Weighted clusters for the spin-1/2 Heisenberg model in a field on the pendant-spin prismatic pentagonal lattice, J = (1, 1, 1, 1, 1), h = 1

Spins 1/2 sit on the infinite prismatic pentagonal lattice with one extra site hanging from every site. Its 2D cell has six sites (A, B1, B2, C1, C2, D), and B2(−1,0) is B2 shifted by (−1,0) cells. Each cell's eight bonds form five symmetry classes:
class 1, J₁ = 1: B1–B2, B1–B2(−1,0) (making chains)
class 2, J₂ = 1: A–B1, A–B2(0,−1) (making three-site paths)
class 3, J₃ = 1: A–A(1,0) (making chains)
class 4, J₄ = 1: B1–C1, B2–C2 (to the pendant sites, making dimers)
class 5, J₅ = 1: A–D (to the pendant sites, making dimers)
H = Σ J Sᵢ·Sⱼ − h Σ Sᶻᵢ counts each bond once, with h = 1 and ħ = 1. Bound the ground-state energy per site, e.

Bounds are rounded outwards (lower ones down, upper ones up), and the levels in the term-by-term sum down. Unless stated otherwise, gaps and percentages come from the printed numbers.

Let c₁, c₂, c₃, c₄, c₅ be the means of ⟨S·S⟩ over each class and m(A), m(B), m(C), m(D) those of ⟨Sᶻ⟩ over each letter's sites. Then e = (1/3)c₁ + (1/3)c₂ + (1/6)c₃ + (1/3)c₄ + (1/6)c₅ − (1/6)m(A) − (1/3)m(B) − (1/3)m(C) − (1/6)m(D). Let each bond take the field 0.2 |J| from an A site, 0.25 |J| from a B site, |J| from a C site and |J| from a D site. One bond splits by its total Sᶻ, with levels −0.75, 0.25, 0, 0.5 in class 1; −0.25 ± √0.250625, 0.025, 0.475 in class 2; −0.75, 0.25, 0.05, 0.45 in class 3; −0.875, 0.375, −0.375, 0.875 in class 4; −0.25 ± √0.41, −0.35, 0.85 in class 5. Term by term, e ≥ −(1/2) × 0.75 − (1/3) × 0.7507 − (1/3) × 0.875 − (1/6) × 0.8904 = −1.0653.

Any state bounds e from above. These repeat a unit along the given cell vectors, perhaps with commuting or disjoint gates on top, so that interval arithmetic can evaluate them on the infinite lattice.
optimized unit | repeated by | e ≤
24 unentangled spins | (2,0) (1,−2) | −0.4514
24 spins with 32 commuting gates exp(−iθSᶻSᶻ), one a bond, in local axes | (2,0) (1,−2) | −0.5284
one 12-site cluster | (2,0) (1,−1) | −0.5213
one 16-site and one 8-site cluster joined by three 4-site gates | (2,0) (1,−2) | −0.5392

For Anderson's cluster bound, spread one cell's total couplings, 2 for c₁, 2 for c₂, 1 for c₃, 2 for c₄, 1 for c₅, −1 for m(A), −2 for m(B), −2 for m(C) and −1 for m(D), over the matching terms in a cluster, to make an operator W. Averaged over its symmetry copies, ⟨W⟩ = 6e in the ground state, so e ≥ λ/6 for its lowest eigenvalue λ. The weights can be tuned, and other terms added with weights that cancel over equivalent places, since neither changes that average. These are four of 28 clusters tried with tuned weights, each the best trade-off of bound and simplicity in its size range, except III, picked as a weaker contrast:
I, B1 with its four neighbours and five further sites: B1, C1, A, D, B2, B2(−1,0), B1(1,0), B1(−1,0), A(1,0), A(−1,0)
II, B1 with its four neighbours and seven further sites: B1, C1, A, D, B2, B2(−1,0), B1(1,0), B1(−1,0), A(1,0), A(−1,0), A(0,1), A(−1,1)
III, a class-3 bond with six of its eight neighbours and four further sites: A, A(1,0), D, D(1,0), B1, B1(1,0), B2(0,−1), B2(1,−1), B2, B1(1,−1), C2, C1(1,−1)
IV, B1 with its four neighbours and nine further sites: B1, C1, A, D, B2, B2(−1,0), B1(1,0), B1(−1,0), A(1,0), A(−1,0), A(0,1), A(−1,1), C2, C2(−1,0)

The table has certified lower bounds on e, with the number of free weights in brackets. The gap is from a row's best bound to the best trial state's energy, relative to that energy's magnitude, 0.5392.
cluster | sites | bonds by class | equal weights | tuned weights | added pair terms | added three-site terms | gap | seconds
I | 10 | 4+3+2+1+1 | −0.7465 | −0.6130 (5) | −0.5985 (15) | −0.5980 (40) | 11% | 2
II | 12 | 4+5+3+1+1 | −0.7321 | −0.6027 (8) | −0.5935 (32) | −0.5901 (144) | 9.4% | 24
III | 12 | 4+4+1+2+2 | −0.7131 | −0.6158 (1) | none free | none free | 14% | 2
IV | 14 | 4+5+3+3+1 | −0.6528 | −0.5948 (10) | −0.5876 (50) | not run | 9.0% | 36
On IV, tuned weights close 51% of the gap from −0.6528 and added pair terms 6.3%. The 10 sites of I beat the 12 of III by 0.0178.

Number the sites of II from 1 to 12. Each row's terms share its weight evenly.
for | terms | equal weight | mean in a ground state of that W | tuned weight
c₁ | 1–5, 1–6 | 1 | −0.208 | 1.47
c₁ | 5–7, 6–8 | 1 | −0.440 | 0.53
c₂ | 1–3 | 0.4 | 0.080 | 1.23
c₂ | 5–11, 6–12 | 0.8 | −0.163 | 0.43
c₂ | 7–9, 8–10 | 0.8 | −0.513 | 0.34
c₃ | 3–9, 3–10 | 2/3 | −0.225 | 0.9
c₃ | 11–12 | 1/3 | −0.669 | 0.1
c₄ | 1–2 | 2 | −0.595 | 2
c₅ | 3–4 | 1 | −0.586 | 1
m(A) | 3 | −0.2 | −0.297 | −0.8
m(A) | 9, 10 | −0.4 | 0.286 | −0.14
m(A) | 11, 12 | −0.4 | 0.013 | −0.06
m(B) | 1 | −0.4 | −0.316 | −1.67
m(B) | 5, 6 | −0.8 | 0.319 | −0.21
m(B) | 7, 8 | −0.8 | −0.151 | −0.12
m(C) | 2 | −2 | 0.341 | −2
m(D) | 4 | −1 | 0.336 | −1
Equal weights let m(B) be −0.316 on site 1 but 0.319 on the equivalent site 5. Tuning gives these two terms the weights −1.7 and −0.11, and both means become 0.038 in a mixture of the tuned W's lowest states. For total Sᶻ = 0, 1, 2, 3, 4, W's lowest levels are −3.5769, −3.6165, −3.6169, −3.6005, −3.2352, and no other sector goes below the least of them. With these rounded weights, interval Cholesky factorization proves W ≥ −3.6170, so e ≥ −0.6029. The table's −0.6027 comes from a separate certificate, with the weights tuned to seven decimals.

That optimum still tells apart operators that the lattice makes equivalent. Added terms equalize the sets (a), (b) and (c) in turn, each the best of up to four tried, using seven of the 24 further free weights.
set | added terms | mean just before its turn | weight
(a) | SˣSˣ + SʸSʸ on 1–11, 1–12 | 0.058 | −0.17
(a) | SˣSˣ + SʸSʸ on 3–5, 3–6 | 0.102 | 0.572
(a) | SˣSˣ + SʸSʸ on 5–9, 6–10 | −0.020 | −0.494
(a) | SˣSˣ + SʸSʸ on 7–11, 8–12 | 0.077 | 0.092
(b) | Sᶻ₁Sᶻ₁₁, Sᶻ₁Sᶻ₁₂ | 0.031 | −0.057
(b) | Sᶻ₃Sᶻ₅, Sᶻ₃Sᶻ₆ | 0.050 | 0.49
(b) | Sᶻ₅Sᶻ₉, Sᶻ₆Sᶻ₁₀ | −0.019 | −0.446
(b) | Sᶻ₇Sᶻ₁₁, Sᶻ₈Sᶻ₁₂ | 0.025 | 0.013
(c) | SˣSˣ + SʸSʸ on 1–7, 1–8 | 0.013 | −0.21
(c) | SˣSˣ + SʸSʸ on 5–6 | 0.071 | 0.21
The 17 earlier weights are now 1.809, 0.191, 1.641, 0.263, 0.096, 0.935, 0.065, 2, 1, −0.881, −0.076, −0.043, −1.743, −0.216, −0.041, −2, −1. With this rounding, W ≥ −3.5673, so e ≥ −0.5946, a gain of 0.0083. With unrounded weights, the three steps bring 52%, 35% and 13% of the gain. The table's −0.5935 comes from a separate certificate, with all 32 free weights tuned to seven decimals.

The best lower bound is the table's entry for IV with added pair terms, whose certificate isn't printed. So −0.5876 ≤ e ≤ −0.5392, which is 0.0878 to 0.1362 below the unentangled state's −0.4514.
uncertified mean | optimum of cluster IV | best trial state | difference × coefficient in e
c₁ | −0.1960 | −0.2921 | −0.0320
c₂ | −0.5093 | −0.2211 | 0.0961
c₃ | −0.1674 | −0.2362 | −0.0115
c₄ | −0.1644 | −0.2026 | −0.0127
c₅ | −0.1679 | −0.2030 | −0.0059
m(A) | 0.0372 | 0.0421 | −0.0008
m(B) | 0.0540 | 0.0570 | −0.0010
m(C) | 0.4346 | 0.4021 | 0.0108
m(D) | 0.4365 | 0.4043 | 0.0054
The last column adds up to 0.0484, which is cluster IV's gap.

Retuning cluster II, without added terms, at other values of h gives these bounds, beside some of its uncertified means:
h | e ≥ | m(A) | m(B) | m(C) | m(D)
0.25 | −0.5031 | 0.00 | 0.002 | 0.07 | 0.08
0.5 | −0.5199 | 0.01 | 0.01 | 0.19 | 0.23
0.75 | −0.5553 | 0.03 | 0.03 | 0.29 | 0.36
1.25 | −0.6603 | 0.03 | 0.08 | 0.43 | 0.44
1.5 | −0.7271 | 0.09 | 0.12 | 0.45 | 0.46
2 | −0.8756 | 0.11 | 0.17 | 0.47 | 0.48
Used as a trial state at another h, the original ground state has energy e + (−(1/6)m(A) − (1/3)m(B) − (1/3)m(C) − (1/6)m(D))(h − 1), which can't be below that row's bound. Since e ≤ −0.5392, h = 2 gives (1/6)m(A) + (1/3)m(B) + (1/3)m(C) + (1/6)m(D) ≤ (−0.8756 + 0.5392)/(−1) ≤ 0.337 and h = 0.25 gives (1/6)m(A) + (1/3)m(B) + (1/3)m(C) + (1/6)m(D) ≥ (−0.5031 + 0.5392)/0.75 ≥ 0.048.